Casimir bounds for Mn₁₄ as a heptagonal antiprism

All 14 sites are Mn²⁺ (s = 5/2). H = Σ J Sᵢ·Sⱼ over 28 bonds (model values, cm⁻¹):
J = 6 on 1–2, 1–7, 2–3, 3–4, 4–5, 5–6, 6–7, 8–9, 8–14, 9–10, 10–11, 11–12, 12–13, 13–14
J = 3 on 1–8, 1–9, 2–9, 2–10, 3–10, 3–11, 4–11, 4–12, 5–12, 5–13, 6–13, 6–14, 7–8, 7–14
Bound E₀, the lowest of its 7.8×10¹⁰ energies, by splitting H into solvable pieces.

Bounds, including those in the coupled state's steps, are rounded outwards (lower ones down, upper ones up). Gaps, the slack and its shares come from the printed numbers.

If H is a sum of pieces, E₀ is at least the sum of their lowest eigenvalues. S(A) sums the spins on the sites A, so S(A)² = Σ s(s+1) + 2Σ Sᵢ·Sⱼ. Two such spins of sizes a and b, coupled to c (written a ⊗ b → c), have S(A)·S(B) = [c(c+1) − a(a+1) − b(b+1)]/2. Images are under the 28 symmetries generated by (2 7)(3 6)(4 5)(8 9)(10 14)(11 13), (1 2 3 4 5 6 7)(8 9 10 11 12 13 14) and (1 8 7 14 6 13 5 12 4 11 3 10 2 9).

Minimizing each bond, E₀ ≥ −14×6×(5/2)×(5/2 + 1) − 14×3×(5/2)×(5/2 + 1) = −1102.5. That would need S₁·S(2,7,8,9) = −4×8.75 = −35, below its minimum −27.5.

A star is a site with some of its neighbours. A linear program shares the couplings among stars:
  1.5 S₁·S(2,7,8) ≥ −1.5×(5/2)×(15/2 + 1) = −31.875 [28 images]
Pairs in several pieces get their full J: 4×1.5 = 6 on 1–2; 2×1.5 = 3 on 1–8 (and pairs equivalent by symmetry). So E₀ ≥ −28×31.875 = −892.5. No weights do better: ⟨Sᵢ·Sⱼ⟩ = −7.5 on 1–2; −6.25 on 1–8 (and images) obeys all such inequalities at this energy. But it makes S(1,2,9)² = 26.25 + 2×(−7.5 − 2×6.25) = −13.75, below its minimum 0.75.

Adding triangles:
  2.25 S₁·S(2,7) ≥ −2.25×(5/2)×(5 + 1) = −33.75 [14 images]
  0.75 S(1,2,9)² ≥ 0.75×(1/2)×(3/2) = 0.5625 [14 images]
Pairs in several pieces get their full J: 2×2.25 + 1.5 = 6 on 1–2; 2×1.5 = 3 on 1–8 (and pairs equivalent by symmetry). Subtract the squares' s(s+1) terms, 31.5×8.75 = 275.625. So E₀ ≥ −14×33.75 + 14×0.5625 − 275.625 = −740.25. Bicliques such as S(1,8)·S(7,9) gain nothing.

S(A)², S(B)² and S(A)·S(B) commute, so mixed pieces are solvable too, bonded or not:
  −(1/10) S₁·S(3,8,9,10,14) + (1/40) S(3,8,9,10,14)² is least at 5/2 ⊗ 9/2 → 7: −(1/10)×(45/4) + (1/40)×(99/4) = −81/160 [28 images]
  −(7/20) S(1,2)·S(8,10,11,14) + (1/4) S(1,2)² + (1/10) S(8,10,11,14)² is least at 0 ⊗ 0 → 0: −(7/20)×0 + (1/4)×0 + (1/10)×0 = 0 [14 images]
  (29/20) S₁·S(2,7,8,9) + (3/10) S(2,7,8,9)² is least at 5/2 ⊗ 6 → 7/2: (29/20)×(−35/2) + (3/10)×42 = −511/40 [14 images]
  −(7/20) S₁·S(3,4,9,10) + (3/20) S(3,4,9,10)² is least at 5/2 ⊗ 2 → 9/2: −(7/20)×5 + (3/20)×6 = −17/20 [28 images]
  (1/20) S₁·S(2,7) − (1/20) S(2,7)² is least at 5/2 ⊗ 5 → 5/2: (1/20)×(−15) − (1/20)×30 = −9/4 [14 images]
  −(1/5) S₁·S₁₂ ≥ −(1/5)×(5/2)×(5/2) = −5/4; likewise S₂·S₁₃, S₃·S₁₄, S₄·S₈, S₅·S₉, S₆·S₁₀ and S₇·S₁₁
Pairs in several pieces get their full J: 2×29/20 + 3/5 + 1/2 + 4×3/10 + 2×1/5 + 8×1/20 = 6 on 1–2; 3/5 + 1/5 + 4×1/20 − 3×1/10 − 2×7/20 = 0 on 1–3; 3×1/5 + 2×1/20 − 2×7/20 = 0 on 1–4; 2×29/20 + 2×3/5 + 2×3/10 + 2×1/20 − 4×1/10 − 4×7/20 = 3 on 1–8; 2×3/5 + 4×3/10 + 2×1/20 − 4×1/10 − 6×7/20 = 0 on 1–10; 2×3/10 + 2×1/20 − 2×7/20 = 0 on 1–11; 4×1/20 − 1/5 = 0 on 1–12 (and pairs equivalent by symmetry). Subtract the squares' s(s+1) terms, (483/10)×(35/4) = 3381/8. So E₀ ≥ −28×81/160 − 14×511/40 − 28×17/20 − 14×9/4 − 7×5/4 − 3381/8 = −6797/10.

Any state's mean energy bounds E₀ from above. A collinear state with 2, 4, 6, 8, 10, 12 down frustrates 1–7, 1–9, 2–10, 3–11, 4–12, 5–13, 7–14, 13–14 and gives −12×37.5 − 8×18.75 + 6×18.75 + 2×37.5 = −412.5. In a coupled state Sᵢ acts as gᵢS(A) (projection theorem), with g = 1 at first. Joining A to B adds the energy K times the product S(A)·S(B), where K = Σ J gᵢgⱼ over the bonds between them:
  Align S(1,14) to 5: g = 1/2.
  Align S(2,4) to 5: g = 1/2.
  Align S(7,13) to 5: g = 1/2.
  Align S(10,12) to 5: g = 1/2.
  S(1,14) with S(7,13), 5 ⊗ 5 → 5: product (30 − 30 − 30)/2 = −15, K = 2×6×(1/2)×(1/2) + 3×(1/2)×(1/2) = 3.75, energy −56.25; g scales by 1/2 and 1/2.
  S(2,4) with S₃, 5 ⊗ 5/2 → 5/2: product (8.75 − 30 − 8.75)/2 = −15, K = 2×6×(1/2) = 6, energy −90; g scales by (30 − 15)/8.75 = 12/7 and −5/7.
  S(1,7,13,14) with S₉, 5 ⊗ 5/2 → 15/2: product (63.75 − 30 − 8.75)/2 = 12.5, K = 3×(1/4) = 0.75, energy 9.375; g scales by (30 + 12.5)/63.75 = 2/3 and 1/3.
  S(10,12) with S₁₁, 5 ⊗ 5/2 → 5/2: product (8.75 − 30 − 8.75)/2 = −15, K = 2×6×(1/2) = 6, energy −90; g scales by (30 − 15)/8.75 = 12/7 and −5/7.
  S(2,3,4) with S(10,11,12), 5/2 ⊗ 5/2 → 5: product (30 − 8.75 − 8.75)/2 = 6.25, K = 2×3×(6/7)×(6/7) + 2×3×(−5/7)×(6/7) + 3×(−5/7)×(−5/7) = 111/49, energy 2775/196; g scales by 1/2 and 1/2.
  S(2,3,4,10,11,12) with S₆, 5 ⊗ 5/2 → 15/2: product (63.75 − 30 − 8.75)/2 = 12.5, K = 0, energy 0; g scales by (30 + 12.5)/63.75 = 2/3 and 1/3.
  S(2,3,4,6,10,11,12) with S₅, 15/2 ⊗ 5/2 → 5: product (30 − 63.75 − 8.75)/2 = −21.25, K = 6×(2/7) + 6×(1/3) + 3×(2/7) = 32/7, energy −680/7; g scales by (63.75 − 21.25)/30 = 17/12 and −5/12.
  S(1,7,9,13,14) with S(2…6,10,11,12), 15/2 ⊗ 5 → 5/2: product (8.75 − 63.75 − 30)/2 = −42.5, K = 2×6×(1/6)×(17/42) + 6×(1/6)×(17/36) + 3×(1/3)×(17/42) + 6×(1/3)×(17/42) + 3×(−5/12)×(1/6) + 2×3×(1/6)×(17/36) = 1391/504, energy < −117.296; g scales by (63.75 − 42.5)/8.75 = 17/7 and −10/7.
  S(1…7,9…14) with S₈, 5/2 ⊗ 5/2 → 0: product (0 − 8.75 − 8.75)/2 = −8.75, K = 2×3×(17/42) + 6×(17/21) + 6×(17/42) = 68/7, energy −85.
So E₀ ≤ −56.25 − 2×90 + 9.375 + 2775/196 − 680/7 − 117.296 − 85 < −512.15, with S = 0.

method | certified E₀ | relative gap to −610.23
28 bonds | ≥ −1102.50 | 81%
+ 154 stars | ≥ −892.50 | 46%
+ 14 triangles | ≥ −740.25 | 21%
+ 14 bicliques | ≥ −740.25 | 21%
105 pieces as above | ≥ −679.70 | 11%
best mixed pieces found on pairs, ≤ 6 connected sites, stars or bicliques (0.1 s) | ≥ −675.93 | 11%
SDP, ⟨O†O⟩ ≥ 0 for O linear in the spins (7 moments, <0.1 s) | ≥ −743.99 | 22%
SDP, O quadratic (194 moments, 0.2 s) | ≥ −619.17 | 1.5%
collinear | ≤ −412.50 | 32%
coupled | ≤ −512.15 | 16%
matrix-product state (80 multiplets kept, S = 0, 6 s) | ≤ −610.23 | 0

Uncertified ⟨Sᵢ·Sⱼ⟩, averaged over images, in the matrix-product state (coupled state in brackets): −6.56 (−5.44) on 1–2, −1.41 (−1.32) on 1–8. The last split's slack, −610.23 + 679.7 = 69.47, divides among its pieces by how far their means in that state (from unrounded correlations) exceed their minima:
piece | mean | minimum | share with images
−0.35 S₁·S(3,4,9,10) + 0.15 S(3,4,9,10)² | −0.06 | −0.85 | 32%
−0.35 S(1,2)·S(8,10,11,14) + 0.25 S(1,2)² + 0.1 S(8,10,11,14)² | 1.5 | 0 | 30%
1.45 S₁·S(2,7,8,9) + 0.3 S(2,7,8,9)² | −11.87 | −12.775 | 18%
−0.1 S₁·S(3,8,9,10,14) + 0.025 S(3,8,9,10,14)² | −0.24 | −81/160 | 11%
0.05 S₁·S(2,7) − 0.05 S(2,7)² | −1.90 | −2.25 | 7%
−0.2 S₁·S₁₂ | −1.05 | −1.25 | 2%